Delsarte–Yudin bounds for 88 particles on the sphere S³ with the Yukawa repulsion exp(−4r)/r

N = 88 classical particles lie on the unit sphere in ℝ⁴, and r is the chord between two. The energy E sums exp(−4r)/r over all 3828 pairs, and E₀ is its minimum.

Bounds are rounded outwards (lower ones down, upper ones up). Gaps come from the printed bounds.

Write exp(−4r)/r as f(t), with t = x·y = 1 − r²/2. The zonal polynomials of S³ are P₁ = t, P₂ = (4t² − 1)/3, P₃ = 2t³ − t, P₄ = (16t⁴ − 12t² + 1)/5, P₅ = (16t⁵ − 16t³ + 3t)/3, P₆ = (64t⁶ − 80t⁴ + 24t² − 1)/7, … By the addition theorem, each structure factor S_k = 1 + (1/44) Σ_pairs P_k(t) is a sum of squares. For h = Σ c_k P_k,
E = 3872 c₀ − 44 h(1) + Σ_pairs (f − h) + 44 Σ_(k≥1) c_k S_k,
so E₀ ≥ 3872 c₀ − 44 h(1) if h ≤ f and c₁, c₂, … ≥ 0.

Where should h touch f? The uniform moments are ⟨t^j⟩ = 0, 1/4, 0, 1/8, 0, 5/64, 0, 7/128, 0, … If S₁ to S_m vanished, a particle's 87 partners would have Σ t^j = 88⟨t^j⟩ − 1 = −1, 21, −1, 10, −1, 47/8, −1, 61/16, −1, … up to j = m. Rule m, the Gauss or Radau quadrature for these sums, puts w partners at each root t of a polynomial. As f's derivatives are nonnegative, its Hermite interpolant there is an h ≤ f. Each has c_k ≥ 0, and proves E₀ ≥ 44 Σ w f. The last column is the rule's own 1 + Σ w P_(m+1)(t), which no real configuration can make negative. All entries are calculated from the unrounded t and w.
m | polynomial | t (w) | f(t) | lower bound | S_(m+1)
1 | 87t + 1 | −0.011 (87) | 0.002378 | 9.1 | −28
2 | (t + 1)(43t − 10) | −1 (17.23), 0.233 (69.77) | 0.0001677, 0.005685 | 17.5 | −31
3 | 83t² + 3t − 20 | −0.509 (42.92), 0.473 (44.08) | 0.0005520, 0.01605 | 32.1 | −16
4 | (t + 1)(60t² − 17t − 10) | −1 (6.07), −0.290 (47.86), 0.574 (33.07) | 0.0001677, 0.001008, 0.02697 | 41.4 | −17
5 | 74t³ + 6t² − 35t − 1 | −0.716 (21.1), −0.028 (42.79), 0.663 (23.11) | 0.0003269, 0.002249, 0.04566 | 50.9 | −9.9
6 | (t + 1)(136t³ − 36t² − 51t + 6) | −1 (2.77), −0.555 (27.88), 0.113 (38), 0.707 (18.34) | 0.0001677, 0.0004902, 0.003639, 0.06109 | 56.00 | −9.7
7 | 232t⁴ + 40t³ − 159t² − 15t + 12 | −0.819 (11.28), −0.344 (29.94), 0.248 (31.28), 0.742 (14.51) | 0.0002549, 0.0008665, 0.006035, 0.07868 | 59.79 | −5.6
8 | (t + 1)(160t⁴ − 24t³ − 96t² + 9t + 6) | −1 (1.42), −0.706 (16.17), −0.220 (29.46), 0.318 (27.18), 0.758 (12.77) | 0.0001677, 0.0003346, 0.001238, 0.008028, 0.08871 | 61.28 | −4.0
9 | 176t⁵ + 80t⁴ − 144t³ − 48t² + 21t + 3 | −0.887 (5.75), −0.571 (18.26), −0.122 (26.95), 0.361 (24.12), 0.765 (11.92) | 0.0002173, 0.0004696, 0.001668, 0.009602, 0.09388 | 61.851 | 0.73
At m = 10 the rule needs w = −1.6 at t = −1. Rule 9 has S₁₁ = 8.7, S₁₂ = 1.5, S₁₃ = −4.7, S₁₄ = 1.2, S₁₅ = 0.85.

For an explicit h of degree 5, round the nodes to −0.7, −0.7, 0, 0, 0.7, 0.7 (doubled where h is tangent). Calculated unrounded and shown to 4 decimals, f's divided differences are
order 0: 0.0003, 0.0003, 0.0025, 0.0025, 0.0583, 0.0583
order 1: 0.0008, 0.003, 0.0082, 0.0797, 0.3979
order 2: 0.0032, 0.0074, 0.1021, 0.4546
order 3: 0.0061, 0.0676, 0.5036
order 4: 0.044, 0.3114
order 5: 0.191
h = 0.0003 + 0.0008(t + 0.7) + 0.0032(t + 0.7)² + 0.0061(t + 0.7)²t + 0.044(t + 0.7)²t² + 0.191(t + 0.7)²t²(t − 0.7)
= 0.0025 + 0.0082t − 0.0323t² − 0.0259t³ + 0.1777t⁴ + 0.191t⁵
= 0.0166 + 0.0549 P₁ + 0.0757 P₂ + 0.0825 P₃ + 0.0555 P₄ + 0.0358 P₅.
Here f − h = (t + 0.7)²t²(t − 0.7)² f⁽⁶⁾(ξ)/720 ≥ 0, h(1) = 0.321 and E₀ ≥ 50.

Rule 9 violates S₁₃ ≥ 0. Linear programs go further, with h ≤ f proved in interval arithmetic.
degree | k > 9 held at S_k ≈ 0 | nearest shells t (w) with w ≥ 0.01, uncertified | lower bound | next S_k ≤ −0.002 (k ≤ 28) | seconds
13 | 13 | −0.047 (20.98), 0.376 (22.56), 0.766 (11.72) | 61.948 | S₁₄ = −2.5 | 0.09
14 | 13, 14 | 0.017 (15.07), 0.382 (21.68), 0.767 (11.67) | 61.965 | S₁₅ = −3.0 | 0.07
15 | 13, 14, 15 | 0.17 (11.8), 0.41 (17.55), 0.768 (11.45) | 62.043 | S₁₆ = −0.44 | 0.1
16 | 13, 14, 15, 16 | 0.186 (11.82), 0.413 (16.96), 0.768 (11.44) | 62.044 | S₁₇ = −0.12 | 0.1
28 | 13, 14, 15, 16, 20, 25, 26 | 0.212 (11.28), 0.417 (16.09), 0.769 (11.42) | 62.050 | – | 0.2

The best of 1000 numerical descents has, numerically, 23 kinds of site, with t from −1 to 0.804. Its verified energy gives 62.050 ≤ E₀ ≤ 62.513. Relative to the upper bound, the gap is 85% at degree 1, 72% at 2, 49% at 3, 34% at 4, 19% at 5, 10% at 6, 4.4% at 7, 2.0% at 8, 1.1% at 9, 0.90% at 13, 0.88% at 14, 0.75% at 15, 0.75% at 16 and 0.74% at 28.

Of the remaining gap of 0.463, Σ (f − h) supplies 49.1% (all shares are uncertified, and from unrounded values). Here the trial's pairs are assigned to the relaxed optimum's nearest shell in t, for the first 7 of 9:
r | partners, relaxed | partners, trial | share of gap
0.680 | 11.4 | 11.5 | 34.2%
1.080 | 16.1 | 16.05 | 3.4%
1.256 | 11.3 | 11.36 | 0.2%
1.431 | 4.48 | 6.09 | under 0.1%
1.531 | 19.2 | 15.73 | under 0.1%
1.689 | 4.62 | 7.91 | under 0.1%
1.751 | 7.06 | 5.86 | under 0.1%
The S_k supply 50.9%, with 10.5% from those that the next table leaves out. Forbidding P_k at degree 28 adds the last column to the relative gap. A 0 means zero within the solvers' tolerance.
k | c_k | relaxed S_k | trial S_k | share of gap | loss
1 | 0.0727 | 0 | 6.3×10⁻⁹ | under 0.1% | 96%
2 | 0.112 | 0 | 0.0010 | 1.1% | 79%
6 | 0.0640 | 0 | 0.023 | 14.0% | 16%
7 | 0.0379 | 0 | 0.0030 | 1.1% | 8.6%
8 | 0.0173 | 0 | 0.12 | 20.5% | 2.9%
9 | 0.00600 | 0 | 0.065 | 3.7% | 0.72%
10 | 0 | 2.4 | 2.9 | 0% | 0
11 | 0 | 5.6 | 3.9 | 0% | 0
12 | 0 | 0.45 | 1.1 | 0% | 0

No slack term can exceed the gap, so a ground state has every r ≥ 0.31 (by interval bounds on the last f − h; the trial's least is 0.626) and S₁ ≤ 0.463/(44c₁) ≤ 0.15, or |Σx| ≤ 3.7.